Moment hierarchy for the spin-2 Heisenberg model on the checkerboard lattice, J = (0.8, 1)

Spins 2 sit on the infinite checkerboard lattice (a square lattice with both diagonals in every other square). Its 2D cell has two sites (A1, A2), and A2(1,0) is A2 shifted by (1,0) cells. Each cell's six bonds form two symmetry classes:
class 1, J₁ = 0.8: A1–A2, A1–A2(1,0), A1–A2(0,1), A1–A2(1,1) (making a connected net)
class 2, J₂ = 1: A1–A1(0,1), A2–A2(1,0) (making chains)
H = Σ J Sᵢ·Sⱼ counts each bond once, with ħ = 1. Bound the ground-state energy per site, e.

Bounds and proved ranges are rounded outwards (lower ends down, upper ends up), and a tiny safety margin can shift even round values. Gaps and percentages come from the printed numbers.

Let c₁, c₂ be the means of ⟨S·S⟩ over each class. Then e = 1.6 c₁ + c₂. Adding angular momenta shows 2c₂ ≥ −10 on a two-arm star (A1, A1(0,1), A1(0,−1)) and 4c₁ + 2c₂ ≥ −12 on a tetrahedron (A1, A2, A1(0,−1), A2(1,0)). Multiplying by 0.1 and 0.4 and summing gives e ≥ −5.8000.

Any state bounds e from above. These repeat a unit along the given cell vectors, perhaps with commuting or disjoint gates on top, so that interval arithmetic can evaluate them on the infinite lattice.
optimized unit | repeated by | e ≤
four unentangled spins | (1,1) (1,−1) | −4 + 10⁻⁶
four spins with 12 commuting gates exp(−iθSᶻSᶻ), one a bond, in local axes | (1,1) (1,−1) | −4.6179
one 4-site cluster | (1,1) (1,−1) | −4.3591
two 4-site clusters joined by four 2-site gates | (2,0) (0,2) | −4.7438

The matrix ⟨P†Q⟩ over any list of operators is positive semidefinite in every state. A ground state averaged over symmetries keeps its energy, so entries can be equated under translations and 8 point operations, and many vanish or coincide by spin symmetries and time reversal. Optimizing over the remaining entries, or moments, is a semidefinite program, whose dual certificate is verified in interval arithmetic. The list is centred on A1, with 1 included, and reach is the sum of an operator's sites' distances from the centre, in bonds. For example, with A1, A2, A1(0,1) as sites 0 to 2, the matrix's real part, summed over components, includes
P \ Q | S₀ | S₁ | S₂ | iS₀×S₁ | iS₀×S₂
S₀ | 6 | c₁ | c₂ | −c₁ | −c₂
S₁ | c₁ | 6 | ⟨S₁·S₂⟩ | c₁ | 0
S₂ | c₂ | ⟨S₁·S₂⟩ | 6 | 0 | c₂
iS₀×S₁ | −c₁ | c₁ | 0 | 36 − c₁ − ⟨(S₀·S₁)²⟩ | 6⟨S₁·S₂⟩ − Re⟨(S₀·S₁)(S₀·S₂)⟩
iS₀×S₂ | −c₂ | 0 | c₂ | 6⟨S₁·S₂⟩ − Re⟨(S₀·S₁)(S₀·S₂)⟩ | 36 − c₂ − ⟨(S₀·S₂)²⟩

rung | operators added (how many) | moments | e ≥ | relative gap to −4.7438 | uncertified c₁, c₂ | seconds
1 | Sᵢ to reach 1 (7) | 6 | −6.0001 | 26% | 0.00, −6.00 | <0.1
2 | Sᵢ to reach 3 (47) | 38 | −6.0001 | 26% | 0.00, −6.00 | <0.1
3 | Sᵢ·Sⱼ on bonds to reach 5 (86) | 189 | −6.0001 | 26% | 0.00, −6.00 | <0.1
4 | Sᵢ×Sⱼ on bonds to reach 5 (86) | 466 | −5.0829 | 7.1% | −0.36, −4.51 | 0.3
5 | rank-2 SᵢSⱼ on bonds to reach 5 (86) | 466 | −5.0829 | 7.1% | −0.36, −4.51 | 0.4
6 | products of spins two steps apart to reach 2 (75) | 1146 | −5.0514 | 6.5% | −0.35, −4.48 | 1
7 | three-spin products to reach 2 (60) | 1355 | −5.0204 | 5.8% | −0.29, −4.56 | 2
8 | Sᵢ·Sⱼ on bonds to reach 8 (204); Sᵢ×Sⱼ on bonds to reach 7 (166); rank-2 SᵢSⱼ on bonds to reach 7 (166); products of spins two steps apart to reach 3 (207); three-spin products to reach 4 (292) | 6729 | −4.9833 | 5.0% | −0.27, −4.56 | 100
Rank 2 is the symmetric traceless part of the tensor product, and pairs two steps apart get all three products. Three-spin products live on connected triples, as Sᵢ(Sⱼ·Sₖ) and Sᵢ·(Sⱼ×Sₖ). The levels of a two-arm star require 2c₂ ≥ −10, but rungs 1, 2 and 3 have −12.00, −12.00 and −12.00. Rung 4 has −9.02.

Starting from rung 7's −5.0204, each group of operators is either dropped or extended by one shell, and the extensions' gains were used to choose rung 8:
operators | e ≥ if dropped | next reach (how many) | moments | e ≥ if extended
Sᵢ | −5.0889 | 4 (79) | 1654 | −5.0200
Sᵢ·Sⱼ on bonds | −5.0433 | 6 (116) | 1478 | −5.0202
Sᵢ×Sⱼ on bonds | −5.1299 | 6 (116) | 1599 | −5.0190
rank-2 SᵢSⱼ on bonds | −5.0204 | 6 (116) | 1722 | −5.0204
products of spins two steps apart | −5.0288 | 3 (207) | 1979 | −5.0178
three-spin products | −5.0514 | 3 (140) | 2074 | −5.0023
Dropping Sᵢ×Sⱼ on bonds costs most, 0.1095 or 40% of that rung's gap. Of the extensions that were run, that of three-spin products gains most, 0.0181 or 6.5% of that rung's gap.

Rung 8 raises the −5.8000 worked out above to −4.9833, with a separate certificate that isn't printed. So −4.9833 ≤ e ≤ −4.7438, which is 0.7438 to 0.9833 below the unentangled state's −4. Minimizing and maximizing a mean under rung 7 and e ≤ −4.7438 bounds it too.
symmetry-averaged mean | rung 8, uncertified | best trial state | proved range
c₁ | −0.266 | −0.096 | −1.247 to 0.054
c₂ | −4.558 | −4.590 | −4.842 to −2.748
S·S on A1–A1(1,0) (2 steps) | −0.035 | not run | −4.006 to 3.823
S·S on A1–A1(1,1) (2 steps) | 0.069 | not run | −3.968 to 3.781
S·S on A1–A1(2,0) (3 steps) | 1.048 | not run | ≥ −4.599
S·S on A1–A2(−1,−1) (3 steps) | −0.192 | not run | −3.341 to 1.946
S·S on A1–A1(2,2) (4 steps) | 1.231 | not run | not run

At other values of J₁, rung 7 and a state with commuting gates, its repeating unit and angles chosen afresh for each row, give these bounds, beside the rung's uncertified means:
J₁ | e ≥ | e ≤ | relative gap | c₁ | c₂ | S·S on A1–A1(1,0)
0.2 | −4.8508 | −4.5344 | 7.0% | −0.05 | −4.83 | −0.03
0.4 | −4.8797 | −4.5487 | 7.3% | −0.10 | −4.80 | −0.02
0.6 | −4.9321 | −4.5749 | 7.8% | −0.17 | −4.73 | −0.01
1 | −5.2546 | −4.6891 | 12% | −1.96 | −1.34 | 0.80
1.2 | −6.7812 | −6.3829 | 6.2% | −4.18 | 3.24 | 3.30
1.6 | −10.1860 | −9.7787 | 4.2% | −4.30 | 3.56 | 3.58